Random isotopes in a harmonic rock-salt lattice: the zero-point energy

Atoms of mass 1 on the infinite rock-salt lattice (simple cubic, with A and B sites alternating) have one displacement x each. An A site (1/2 of all) has 6 neighbours, and a B site has 6 neighbours. A bond costs ½K(x_i − x_j)², with K = 1, and each site has a tether 2x². Independently, with probability 1/2, each A atom has its mass multiplied by 9.
Bound the quantum ground-state energy per atom, e, with ħ = 1.

Bounds and ranges, including those in percent, are rounded outwards (lower ends down, upper ends up). Gaps and other percentages come from the printed bounds.

Let ξ = 1 or 1/9 be the factor on an A atom's inverse mass, so that ξ_k = ⟨ξᵏ⟩ = 5/9, 41/81, 365/729, 3281/6561. With D the force-constant matrix in mass-weighted coordinates, e = ½ tr √D per atom. This is 1.568652 to 1.568653 if every ξ = 1, and 1.047865 to 1.047866 if every ξ = 1/9. It is jointly concave in the ξ's and, as a trace norm, jointly convex in their square roots. By Jensen's inequality, the uniform crystal with ξ = 5/9 gives e ≤ 1.3692, and that with ξ = 4/9 = ⟨√ξ⟩² gives e ≥ 1.3076. With Φ the force constants, D has the spectrum of D′ = √Φ M⁻¹ √Φ, which is linear in the ξ's. Raising one ξ lowers D′^(−1/2), and with it the slope of e in any other, so e is also concave in the probability. Two pure domains thus give e ≥ 1/2 × 1.568652 + 1/2 × 1.047865 ≥ 1.3082.

At most μ₀ = 1 mode per atom can have ω > 0. The moments μ_k = tr Dᵏ per atom are sums over closed walks on the atoms. Staying has the weight 10/m on A and 10/m on B, and stepping along a bond −K/m. Using one A atom j times brings a factor ξ_j:
μ₁ = 5 + 5ξ₁ = 70/9
μ₂ = 50 + 6ξ₁ + 50ξ₂ = 6370/81
μ₃ = 500 + 90ξ₁ + 90ξ₂ + 500ξ₃ = 616660/729
μ₄ = 5000 + 1200ξ₁ + 1236ξ₂ + 54ξ₁² + 1200ξ₃ + 5000ξ₄ = 61740106/6561

Now 2e sums ω over the modes, and μ_k sums ω²ᵏ. By Hölder's inequality, e ≤ ½√(μ₀μ₁) ≤ 1.3945 and e ≥ ½√(μ₁³/μ₂) ≥ 1.2229. Polynomials that are nonnegative for ω ≥ 0 and have no odd power beyond ω, summed over the modes, do better:
(ω − 1.5)²(ω − 3.5)²(ω² + 10ω + 30.25) = ω⁶ − 34.25ω⁴ + 576.4375ω² − 1312.5ω + 833.765625 ≥ 0, so 2625e ≤ 833.765625μ₀ + 576.4375μ₁ − 34.25μ₂ + μ₃, or e ≤ 1.3218.
ω(ω − 3)⁴(ω³ + 12ω² + 52.2ω + 86.4) = ω⁸ − 37.8ω⁶ + 567ω⁴ − 5103ω² + 6998.4ω ≥ 0, so 13996.8e ≥ 5103μ₁ − 567μ₂ + 37.8μ₃ − μ₄, or e ≥ 1.2620.

Such polynomials with n double roots need the moments up to μ_2n, and the best roots are Gauss nodes. The moments are exact, from an expansion in the fluctuations of ξ with the listed number of terms.
n | μ_2n/μ_(2n−1) | terms | e ≥ | e ≤ | gap/upper bound | seconds from n − 1 to n
2 | 11.1 | 318 | 1.266 | 1.320 | 4.1% | 0.002
3 | 11.7 | 1699 | 1.2965 | 1.3091 | 0.96% | 0.005
4 | 12.2 | 7977 | 1.30713 | 1.30834 | 0.092% | 0.01
5 | 12.6 | 36696 | 1.308134 | 1.308297 | 0.012% | 0.06
6 | 13.0 | 160274 | 1.308217 | 1.308289 | 0.0055% | 0.4
8 | 13.4 | 3023200 | 1.308271 | 1.308281 | 0.00076% | 7
In all, 1.308271 ≤ e ≤ 1.308281.

The random mixture lies 0.0008% to 0.0018% above two pure domains, so zero-point motion strictly favours demixing. At other probabilities, with n = 7 or the domains for the lower bound:
probability | μ₁ | μ₂ | e ≥ | e ≤ | excess over domains
0.1 | 86/9 | 40714/405 | 1.516576 | 1.516582 | 0.0001% to 0.0006%
0.25 | 80/9 | 7478/81 | 1.438458 | 1.438474 | 0.0001% to 0.0014%
0.75 | 20/3 | 1754/27 | 1.178061 (domains) | 1.178079 | at most 0.0015%
0.9 | 6 | 2554/45 | 1.099946 | 1.099953 | 0.0001% to 0.0009%